The transverse-field Ising model on an 11-site fragment of the square lattice, at Γ = 1

With Pauli matrices on 11 sites, H = C − Γ Σ Xᵢ and C = Σ J ZᵢZⱼ over 14 bonds:
J = −1 on 1–2, 1–3, 2–4, 3–4, 4–5, 4–7, 5–6, 5–8, 6–9, 7–8, 7–10, 8–9, 8–11, 10–11
Bound the lowest energy E₀.

Bounds are rounded outwards (lower ones down, upper ones up), and the values g(b) are rounded down before they are summed. Errors come from the printed bounds.

C is least, −14, in 2 configurations, such as all up. So −14 − 11×1 = −25 ≤ E₀ ≤ −14. Give each site half of its bonds' energy, of size at most ½Σ|J|. Xᵢ anticommutes with that, so E₀ ≥ −7×√(1² + 1²) − 2×√(1² + 1.5²) − 2×√(1² + 2²) ≥ −17.978.

No off-diagonal element is positive, so E₀ ≥ min Hψ/ψ over configurations, for any ψ > 0 (Barta). Take ψ = r^(C/2) with r = 0.67. If flipping site i raises C by 2bᵢ, then Hψ/ψ = Σ g(bᵢ) with g(b) = −b/2 − 0.67ᵇ, which is at least −2.202 at b = 4, −1.801 at 3, −1.449 at 2, −1.17 at 1, −1 at 0, −0.993 at −1, −1.228 at −2, −1.825 at −3, −2.963 at −4. The worst configuration at each value of C:
C | configurations | down spins of the worst | Hψ/ψ
−14 | 2 | {} | 2g(4) + 2g(3) + 7g(2) ≥ −18.149
−10 | 26 | {1} | 2g(4) + 2g(3) + 4g(2) + 2g(0) + g(−2) ≥ −17.03
−8 | 24 | {5} | g(3) + 8g(2) + g(0) + g(−3) ≥ −16.218
−6 | 134 | {4} | g(4) + 5g(2) + 2g(1) + 2g(0) + g(−4) ≥ −16.75
−4 | 224 | {5,9} | g(3) + 6g(2) + g(0) + 2g(−2) + g(−3) ≥ −15.776
−2 | 350 | {1,4} | g(4) + 4g(2) + 2g(1) + 3g(−2) + g(−4) ≥ −16.985
0 | 528 | {2,3,5} | g(3) + 4g(2) + g(0) + 4g(−2) + g(−3) ≥ −15.334
2 | 350 | {6,8,10} | g(4) + 3g(2) + 2g(−1) + 4g(−2) + g(−4) ≥ −16.41
4 | 224 | {2,3,5,9} | g(3) + 2g(2) + g(0) + 6g(−2) + g(−3) ≥ −14.892
6 | 134 | {4,6,8} | 2g(2) + 3g(0) + g(−1) + 2g(−2) + g(−3) + 2g(−4) ≥ −17.098
8 | 24 | {1,4,5,6,8,10} | g(3) + g(0) + 8g(−2) + g(−3) ≥ −14.45
10 | 26 | {4,6,8,10} | g(2) + 2g(0) + 4g(−2) + 2g(−3) + 2g(−4) ≥ −17.937
14 | 2 | {1,4,6,8,10} | 7g(−2) + 2g(−3) + 2g(−4) ≥ −18.172
So Barta's bound is E₀ ≥ −18.172.

The eigenvector certifies −16.38847 ≤ E₀ ≤ −16.38846. It has mean X ≈ 0.45, and weight ≈ 0.55 on the 2 minima of C. Optimized Barta and Rayleigh bounds, with sizes counted after symmetry, and errors from that upper end relative to the 2.38846 that it gains below −14:
  log ψ ∝ C (1 parameter): −18.149 (74%) and −15.822 (24%)
  a weight per bond (7 parameters): −17.859 (62%) and −15.915 (20%)
  + ZᵢZⱼ at distance 2 (17 parameters, 0.2 s): −16.777 (16%) and −16.239 (6.3%)
  + all ZᵢZⱼ (28 parameters, 0.1 s): −16.633 (10%) and −16.318 (3.0%)
  + any function of each bᵢ (33 parameters, 0.2 s): −16.543 (6.5%) and −16.355 (1.4%)
Minimizing ⟨H⟩ subject only to ⟨O†O⟩ ≥ 0 needs no enumeration. It gives −16.725 (14%; 91 moments) with O spanned by 1 and single Paulis, −16.725 (14%; 167 moments) with bond ZZ too and −16.424 (1.5%; 862 moments, 0.5 s) with all bond strings.

The two simple lower bounds at other fields, each retuned:
Γ | anticommutation ≥ | r | Barta ≥ | E₀ ≤
0.25 | −14.29 | 0.443 | −14.41 | −14.14
3 | −36.06 | 0.8516 | −36.10 | −34.24
10 | −110.97 | 0.9514 | −110.98 | −110.35